Lower bounds from smaller clusters, for charges (+3, +2, −2, −3) of masses (1, 1, 1, 1)

Four point charges move in continuous three-dimensional space, with H = Σ pᵢ²/2mᵢ + Σᵢ<ⱼ qᵢqⱼ/rᵢⱼ and ħ = 1. Particles 1 to 4 have charges +3, +2, −2, −3 and masses 1, 1, 1, 1. E is the bottom of the spectrum, at zero total momentum. Labels such as 13 name groups of particles. Bound E by splitting H.

Bounds are rounded outwards (lower ones down, upper ones up). Gaps, and percentages of them, come from the printed numbers.

If H is split into pieces, E is at least the sum of their ground energies. An attraction −g/r with kinetic energy νk²/2, where the momentum k is conjugate to the separation, has the ground energy −g²/(2ν). An isolated pair has ν = 1/mᵢ + 1/mⱼ:
attracting pairs | g | ν | energy alone
13, 24 | 6 | 2 | −9
14 | 9 | 2 | −20.25
23 | 4 | 2 | −4

Drop the repulsions (12, 34) and divide each particle's kinetic energy equally among its attractions. Rounded down, the pairs get ν₁₃ = ν₁₄ = ν₂₃ = ν₂₄ = 1, so E ≥ −½[2 × 36/1 + 81/1 + 16/1] = −84.500. Better, particle 1 gives 0.28 to 13 and 0.72 to 14; 2 gives 0.32 to 23 and 0.68 to 24; 3 gives 0.68 to 13 and 0.32 to 23; 4 gives 0.72 to 14 and 0.28 to 24. Then ν₁₃ = ν₂₄ = 0.96; ν₁₄ = 1.44; ν₂₃ = 0.64, and E ≥ −½[2 × 36/0.96 + 81/1.44 + 16/0.64] = −78.125.

At zero total momentum p₁ can be eliminated, and any combination Σcₙpₙ with cⱼ − cᵢ = 1 (and c₁ = 0) is conjugate to the separation of i and j. A semidefinite program picks
k₁₃ = 0.45p₂ + p₃ + 0.27p₄, ν₁₃ = 1.436
k₁₄ = 0.59p₂ + 0.41p₃ + p₄, ν₁₄ = 1.763
k₂₃ = −0.55p₂ + 0.45p₃ − 0.1p₄, ν₂₃ = 1.059
k₂₄ = −0.73p₂ − 0.18p₃ + 0.27p₄, ν₂₄ = 1.436
To three decimals, Σνk² is 1.99p₂² + 1.993p₃² + 1.983p₄² + 1.999p₂·p₃ + 1.98p₂·p₄ + 1.986p₃·p₄, and twice the kinetic energy is 2p₂² + 2p₃² + 2p₄² + 2p₂·p₃ + 2p₂·p₄ + 2p₃·p₄. Unrounded, the latter minus the former is positive semidefinite. So E ≥ −½[2 × 36/1.436 + 81/1.763 + 16/1.059] ≥ −55.597.

A triple can also keep part of a repulsion. Each takes a positive part of the kinetic form, which fixes its three ν (rounded here, with their shares of the isolated values; the rest of each is spent in triples that lack that pair). Its energy is at least inf (hφ)/φ for its Hamiltonian h and any φ > 0 (Barta). Here log φ is a polynomial of 255 terms in compactified distances, and Bernstein expansions verify the infimum. With optimized shares:
234 (and likewise 123): potential −2/r₂₃ − 0.84/r₂₄ + 0.9/r₃₄, with ν₂₃ = 0.8996 (45%), ν₂₄ = 0.4147 (21%), ν₃₄ = 0.1259 (6.3%). Its pair 23 alone would have −2.223, and the triple is above −2.2868.
134 (and likewise 124): potential −5.16/r₁₃ − 4.5/r₁₄ + 5.1/r₃₄, with ν₁₃ = 1.4078 (70%), ν₁₄ = 0.9972 (50%), ν₃₄ = 0.3683 (18%). Its pair 14 alone would have −10.15, and the triple is above −10.5134.
So E ≥ −2 × 2.2868 − 2 × 10.5134 ≥ −25.601.

From above, the separately calculated fragments 14 + 23 give E ≤ −24.250, which 200 correlated Gaussians don't improve. Relative to that energy:
pieces | E ≥ | gap | seconds
pairs, equal shares | −84.500 | 248% | –
pairs, tuned shares | −78.125 | 222% | –
pairs, mixed momenta | −55.597 | 129% | 0.04
triples | −25.601 | 5.6% | 68
Thus −25.601 ≤ E ≤ −24.250, from the row for triples. Triples close 96% of the gap that pairs leave.

The rest is uncertified. The triples' own trial energies add up to −25.429, so up to about 13% of their gap comes from bounding them, and the rest from the splitting. With the repulsions dropped, the best triples would give about −54.0. The last column is the loss, relative to |E|, of the best splitting without that triple and its copies.
triple | loss without it
234 (×2) | 2.7%
134 (×2) | 70%